Bounds on ground-state correlations in the spinless t–V model on the stub chain at n = 1/2

Spinless fermions move on an infinite one-dimensional lattice with sites A, B and C in each cell. Each cell's bonds, with the far end's cell offset in brackets, are of two types:
  α (backbone): A–B, B–A(1), with t = 1
  β (stubs): A–C, with t = 2
Coordination numbers are 3 for A, 2 for B, and 1 for C.

  H = Σ_bonds [−t T_ij + V q_i q_j],

with T_ij = c†_i c_j + h.c. and q_i = n_i − ½. Here V = 3. There are n = 1/2 fermions per site, or 3/2 per cell, and e is the ground-state energy per site. What can be proved about ⟨q(A0) q(C0)⟩ and ⟨T(A0,B0)⟩ and about other local means, in any ground state averaged over the translations and point symmetries of H? Sites are named by position, so B1 is site B of cell 1.

Bounds and proved ranges are rounded outwards (lower ends down, upper ends up). Percentages and ratios come from the printed numbers.

Averaging also over the particle–hole symmetry changes none of the means bounded here. The state's expectation values (moments) have the given density, and obey four more kinds of constraint. Minimizing and maximizing a mean over all symmetric moments that do so is a semidefinite program, whose dual certifies the range.

Positivity: ⟨O†O⟩ ≥ 0 for every O on one bond, and for all linear combinations of the following. Operators are taken from windows: those of radius 0 to 15, counted in bonds, around the sites A0 B0 C0 A1 B1 C1 A2 C2 hold 8, 10, 12, 16, …, 48 and 52 sites. The largest supplies c_i. That of radius 6 supplies n_i; c†_i c_j; c_i c_j; q_i c_j. Here a pair i, j is a bond. Adjoints are included. Positivity is also imposed for all O on the sites B0 A1 B1 C1 A2 B2 C2. These involve 769 moments and give e ≥ −1.189939.

Energy: a ground state lies below every trial state. Uncorrelated sites, filled at random, have energy 0. A Hartree–Fock state in a quadrupled cell (densities that differ by up to 0.83 on equivalent sites) gives e ≤ −1.114126. Matrix-product states of bond dimension 16, 40 and 100 give e ≤ −1.120463, −1.145889 and −1.150859. Large domains of trial states with densities 1/3 and 2/3 give e ≤ −1.188899. So the moments' energy is held below −1.188899.

Stationarity: ⟨[H, O]⟩ = 0 for every number-conserving O. A search among O of low degree gave 21 independent equations with no new moments, raising the bound to −1.189791. An example follows.
O = q_k c†_i c_j − h.c., with i = A1, j = B1, k = C1, gives after merging equivalent terms
  0.75⟨T(A1,B1)⟩ + 2⟨q(A1) q(C1)⟩ − 2⟨q(B1) q(C1)⟩ − 2⟨q(A1) T(B1,C1)⟩ + ⟨q(C1) T(A1,A2)⟩ − ⟨q(C1) T(B0,B1)⟩ − 3⟨q(C1) q(A2) T(A1,B1)⟩ + 3⟨q(B0) q(C1) T(A1,B1)⟩ = 0.
From the best trial state's unrounded means these terms are about 0.22295, −0.43918, −0.27824, 0.14452, 0.01835, 0.02686, 0.10083 and 0.20391, which cancel to five decimals. Without stationarity, the moments found at the lowest and highest ⟨q(A0) q(C0)⟩ make it −0.07 and 0.08.

Stability: the state is a ground state of H − μN for some chemical potential μ, so ⟨O†[H − μN, O]⟩ ≥ 0. This is imposed for linear combinations of one-site operators from the window of radius 6. Particle–hole symmetry allows μ = 0, so they may add or remove particles. For Hermitian O it is the sum rule ⟨[O, [H, O]]⟩ ≥ 0:
  O = q(A0) gives 2⟨T(A0,B0)⟩ + 2⟨T(A0,C0)⟩ ≥ 0.

The table has the proved ranges as constraints are added, and then as some are weakened again.
constraints | ⟨q(A0) q(C0)⟩ | ⟨T(A0,B0)⟩ | seconds
single bonds and energy | −0.2500 to 0.1334 | −0.3417 to 1.0000 | <0.1
positivity and energy | −0.2245 to −0.2118 | 0.2739 to 0.3281 | 4
+ stationarity | −0.2206 to −0.2179 | 0.2931 to 0.3027 | 5
+ stability | −0.2206 to −0.2179 | 0.2931 to 0.3027 | 5
all four, with the mean-field ceiling −1.114126 | −0.2238 to −0.1739 | 0.2355 to 0.3801 | 4
no energy ceiling | −0.2314 to −0.1286 | 0.1086 to 0.4136 | 4
no energy ceiling and no stability | −0.2453 to 0.2500 | −0.4711 to 0.5175 | 3
For ⟨q(A0) q(C0)⟩, stationarity narrows the range by 79%. With no ceiling it is 38 times as wide, and there stability cuts 79% of the range. For ⟨T(A0,B0)⟩, stationarity narrows the range by 82%. With no ceiling it is 32 times as wide, and there stability cuts 69% of the range.

With all constraints, the proved ranges are these, beside uncertified values.
mean | bonds apart | proved range | best trial state | mean field
⟨T(A0,B0)⟩ | 1 | 0.2931 to 0.3027 | 0.2973 | 0.3173
⟨T(A0,C0)⟩ | 1 | 0.7306 to 0.7372 | 0.7351 | 0.8151
⟨q(A0) q(C0)⟩ | 1 | −0.2206 to −0.2179 | −0.2196 | −0.2073
⟨q(A0) q(B0)⟩ | 1 | −0.1416 to −0.1397 | −0.1405 | −0.0760
⟨q(B0) q(C0)⟩ | 2 | 0.1373 to 0.1404 | 0.1391 | 0.0532
⟨q(B0) q(B1)⟩ | 2 | 0.1909 to 0.1965 | 0.1936 | −0.0005
⟨q(A0) q(A1)⟩ | 2 | 0.0708 to 0.0749 | 0.0726 | −0.00003

The ranges prove, for instance, ⟨T(A0,C0)⟩ > ⟨T(A0,B0)⟩, ⟨q(A0) q(B0)⟩ > ⟨q(A0) q(C0)⟩, ⟨q(B0) q(C0)⟩ > ⟨q(A0) q(A1)⟩ and ⟨q(B0) q(B1)⟩ > ⟨q(B0) q(C0)⟩. They exclude the mean-field value of 7 of these means. The energy itself is known to 0.075% of the 1.188899 gained over the uncorrelated sites: −1.189791 ≤ e ≤ −1.188899.